The lowest [3,1]P° level of four electrons on a many-valley donor of charge 18: Temple's bound with correlated Gaussians

In an isotropic effective-mass model, four electrons with spin and valley labels are bound to a fixed charge Z = 18. In the continuum and in effective hartree, H = Σᵢ(pᵢ²/2 − 18/rᵢ) + Σᵢ<ⱼ 1/rᵢⱼ. The sector [3,1]P° has an orbital function of Young symmetry [3,1] (three electrons can share an orbital, but not four), L = 1 and odd parity, with multiplets at E₁ ≤ E₂ ≤ …. Enclose E₁.

Bounds and ranges are rounded outwards (lower ends down, upper ends up), with c and η rounded up, and ρ − U down. The tables' gaps and shares come from the printed numbers.

Without repulsion [3,1]P° begins with 1s³2p at −526.5; 1s³3p at −504. With hydrogenic orbitals of charge ζ, the repulsion in 1s³2p [3,1]P° is, in Slater integrals, 3F⁰(1s,1s) + 3F⁰(1s,2p) − G¹(1s,2p)/3 = (15/8 + 59/81 − 112/6561)ζ ≤ 2.5864ζ. So E₁ ≤ (13/8)(ζ² − 36ζ) + 2.5864ζ, or −480.973 at ζ = 17.20. Temple's inequality needs a proved ρ ≤ E₂ above the trial energy U, and −504 falls 23 short of this one. Bazley's inequality 1/r₁₂ ≥ P(P r₁₂ P)⁻¹P gives solvable Hamiltonians below H, where P projects on pairs from a set of hydrogenic and compact Slater-type orbitals. All omitted orbitals of each l are lowered to the first of them (marked ≥) and feel no repulsion, so the lowest state that uses one is infinitely degenerate, and caps every bound.
orbitals | states | cap (core + omitted orbitals) | E₁ ≥ | E₂ ≥
no repulsion | – | – | −526.5 | −504
1s, 2p–3p | 16 | [3]S + ≥4p at −471.31 | −491.13 | −474.59
1s, 2p–3p + 5 compact | 732 | [3]S + ≥4p at −464.37 | −483.47 | −467.46
1s, 2p–4p + 9 compact | 5352 | [3]S + ≥5p at −460.32 | −482.73 | −466.75
1s, 2p–6p + 14 compact | 29592 | [3]S + ≥7p at −456.97 | −482.40 | −466.43
We take ρ = −466.43.

Let ψ be a normalized sum of Gaussians exp(−Σ aᵢⱼ rᵢ·rⱼ) times one component of a vector u, with u linear in the rᵢ, projected on [3,1]P°. Put U = ⟨H⟩, R = (H − U)ψ and σ = ‖R‖. No spectrum lies between E₁ and ρ, so ⟨(H − E₁)(H − ρ)⟩ ≥ 0, which is Temple's E₁ ≥ U − σ²/(ρ − U). Gaussians lack cusps, so it can pay to discount R at high momenta. Inserting a weight 1/(H + c) > 0 replaces σ² by (ρ + c)⟨R,(H + c)⁻¹R⟩. Split H into kinetic and potential energy, T + V. In this sector H ≥ −482.4, so a dilation gives 0.85T + V ≥ −482.4/0.85. Hence H + c ≥ 0.15(T + 40) for c = 574 ≥ 0.15 × 40 + 482.4/0.85. As (ρ + c)/0.15 ≤ 718, the weighted bound is E₁ ≥ U − 718η/(ρ − U), for any η ≥ ⟨R,(T + 40)⁻¹R⟩. In ball arithmetic, with gaps relative to a binding energy of about 28.6:
Gaussians | U | ρ − U | σ² | Temple | η | weighted | its gap | seconds
1 | −445.44 | not positive | 91000 | no bound | 31.7 | no bound | – | 0.09
8 | −480.58 | 14.1 | 27600 | −2439 | 0.780 | −520.3 | 139% | 0.8
30 | −481.602 | 15.1 | 8890 | −1071 | 0.0464 | −483.81 | 7.7% | 4.3
80 | −481.6480 | 15.2 | 2940 | −676 | 0.00326 | −481.802 | 0.54% | 20
200 | −481.65103 | 15.2 | 744 | −530.6 | 1.96×10⁻⁴ | −481.66029 | 0.032% | 110
450 | −481.651193 | 15.2 | 221 | −496.2 | 2.80×10⁻⁵ | −481.65252 | 0.0046% | 500

To get η, use 1/(T + 40) ≤ 2.61 Σ t·exp(−tT) over t = 0.01, 0.001, …. For three of the bases, here is ⟨R,exp(−tT)R⟩ with its rounded share of the sum. At all smaller t it's replaced by σ².
t | eight Gaussians | 80 Gaussians | 450 Gaussians
0.01 | 3.14 (11%) | 0.00472 (3.8%) | 2.17×10⁻⁵ (2.0%)
0.001 | 92.0 (31%) | 0.283 (23%) | 0.00291 (27%)
10⁻⁴ | 1080 (36%) | 4.33 (35%) | 0.0436 (41%)
10⁻⁵ | 4870 (16%) | 26.5 (21%) | 0.194 (18%)
10⁻⁶ | 15600 (5.2%) | 132 (11%) | 0.698 (6.5%)
10⁻⁷ | – | 539 (4.3%) | 2.57 (2.4%)
10⁻⁸ | – | – | 9.71 (0.91%)
the rest | 27600 (1.0%) | 2940 (2.6%) | 221 (2.3%)

The last bound loses 718 × 2.80×10⁻⁵/15.2 = 0.00132, where Temple's loses 221/15.2 = 14.5. Down the ladder the residual's effective kinetic energy σ²/η runs 2900, 35000, 190000, 900000, 3.8×10⁶, 7.9×10⁶, against ⟨T⟩ ≈ 482. The earlier U lie 1.1, 1.4, 1.1, 0.98 and 0.83 times their η above the last U, whereas the bound has to allow for an error of 47.2η. The weighted bound first beats the comparison's −482.40 at 80 Gaussians. With ρ = −504 there would be no bound. Choosing the share of T and c afresh, the last gap would be 0.0091% with ρ = −474.59, 0.0050% with ρ = −467.46, 0.0047% with ρ = −466.75 and 0.0045% if ρ reached −465.69, a separate upper bound on E₂.

Thus −481.65252 ≤ E₁ ≤ −481.651193, with the lower bound from the weighted column at 450 Gaussians. The [3,1]P° continuum starts at the lowest [3]S level of three electrons, which a separate calculation puts in [−453.0545, −453.0544]. So E₁ is bound by 28.5966 to 28.5982. By Eckart, at most (U − E₁)/(ρ − E₁) ≤ 0.00133/15.2 ≤ 8.8×10⁻⁵ of ψ's weight is in other levels. Uncertified, ψ has ⟨rᵢ⟩ = 0.1469, ⟨rᵢⱼ⟩ = 0.2348, ⟨1/rᵢ⟩ = 13.978 and ⟨1/rᵢⱼ⟩ = 7.188, so ⟨V⟩ = −72 × 13.978 + 6 × 7.188 ≈ −963.3.

The same method at other charges:
Z | ρ without repulsion | ρ with Bazley's | Gaussians | U | η | weighted
4 | −24.8889 | −17.5093 | 450 | −17.4284311 | 4.91×10⁻⁶ | no bound
6 | −56 | −44.228 | 450 | −44.7210746 | 6.83×10⁻⁶ | −44.721916
10 | −155.56 | −135.18 | 450 | −138.353710 | 1.12×10⁻⁵ | −138.354516